A ring of 13 squares around 1/4 of a flux quantum

· · · A ·
B C D E ·
F ○ ○ G ·
H I J K L
· · M · ·

A flux f = 1/4 threads the hole ○, and the lettered unit squares are field-free, with Neumann walls. Bound the lowest eigenvalue λ₁ of the continuum magnetic Laplacian.

Bounds, including those on the difference between two levels, are rounded outwards (lower ones down, upper ones up). Gaps and that difference come from the printed bounds.

For an upper bound, let ψ have constant modulus, and let its phase change only across the strips from the hole to the outside: C, D, F, G and I of length 1; JM of length 2. They add like resistors, to Σ1/length = 11/2, so λ₁ ≤ (π/2)²/(13×11/2) ≤ 0.0346.

From below, split ψ into its means on the squares and a remainder, which costs at least π². That gives 1/λ₁ ≤ 1/a + 1/π², where a is the lowest level of the squares' graph Laplacian, with the phase π/2 on HI. Less 0.0187, that matrix has these Gaussian pivots:

square | neighbours | diagonal | pivot
A | E | 0.9813 | 0.981
B | C F | 1.9813 | 1.981
C | B D | 1.9813 | 1.477
D | C E | 1.9813 | 1.304
E | A D G | 2.9813 | 1.195
F | B H | 1.9813 | 1.157
G | E K | 1.9813 | 1.103
H | F I | 1.9813 | 1.084
I | H J | 1.9813 | 1.059
J | I K M | 2.9813 | 2.037
K | G J L | 2.9813 | 1.522
L | K | 0.9813 | 0.324
M | J | 0.9813 | 0.00068

All 13 are positive, so a > 0.0187 and λ₁ ≥ 0.0186. On Crouzeix–Raviart triangles of diameter h:

h | edges | Liu's bound | linear Ritz | gap/Ritz | time
1 | 91 | 0.0208 | 0.0266 | 22% | 9 ms
1/2 | 338 | 0.0222 | 0.0246 | 9.8% | 20 ms
1/4 | 1300 | 0.02285 | 0.02377 | 3.9% | 30 ms
1/8 | 5096 | 0.02311 | 0.02349 | 1.6% | 0.1 s

Given Liu's bound on a higher level, Lehmann–Goerisch with quartic elements encloses two.

f | graph bound | given | λ₁ | λ₂ | strips' bound
1/12 | 0.00209 | λ₃ ≥ 0.382 | 0.002616 to 0.002617 | 0.2936 to 0.2937 | π²/2574 ≤ 0.00384
1/6 | 0.00838 | λ₃ ≥ 0.427 | 0.01042 to 0.01043 | 0.2483 to 0.2484 | 2π²/1287 ≤ 0.0154
1/4 | 0.0186 | λ₃ ≥ 0.471 | 0.02329 to 0.02330 | 0.2055 to 0.2056 | π²/286 ≤ 0.0346
1/3 | 0.0327 | λ₃ ≥ 0.508 | 0.04087 to 0.04089 | 0.1661 to 0.1662 | 8π²/1287 ≤ 0.0614
5/12 | 0.0497 | λ₃ ≥ 0.535 | 0.06201 to 0.06202 | 0.1317 to 0.1318 | 25π²/2574 ≤ 0.0959
1/2 | 0.0623 | λ₃ ≥ 0.545 | 0.07731 to 0.07732 | 0.1120 to 0.1121 | 2π²/143 ≤ 0.139

At f = 1/2 they avoid crossing by 0.0346 to 0.0348, and the lower quartic state has these probabilities, in percent and uncertified:

   ·    ·    · 10.5    ·
 0.1  1.7  5.9 10.0    ·
 0.6    ○    ○ 11.9    ·
 2.7  6.1 10.6 13.3 15.0
   ·    · 11.6    ·    ·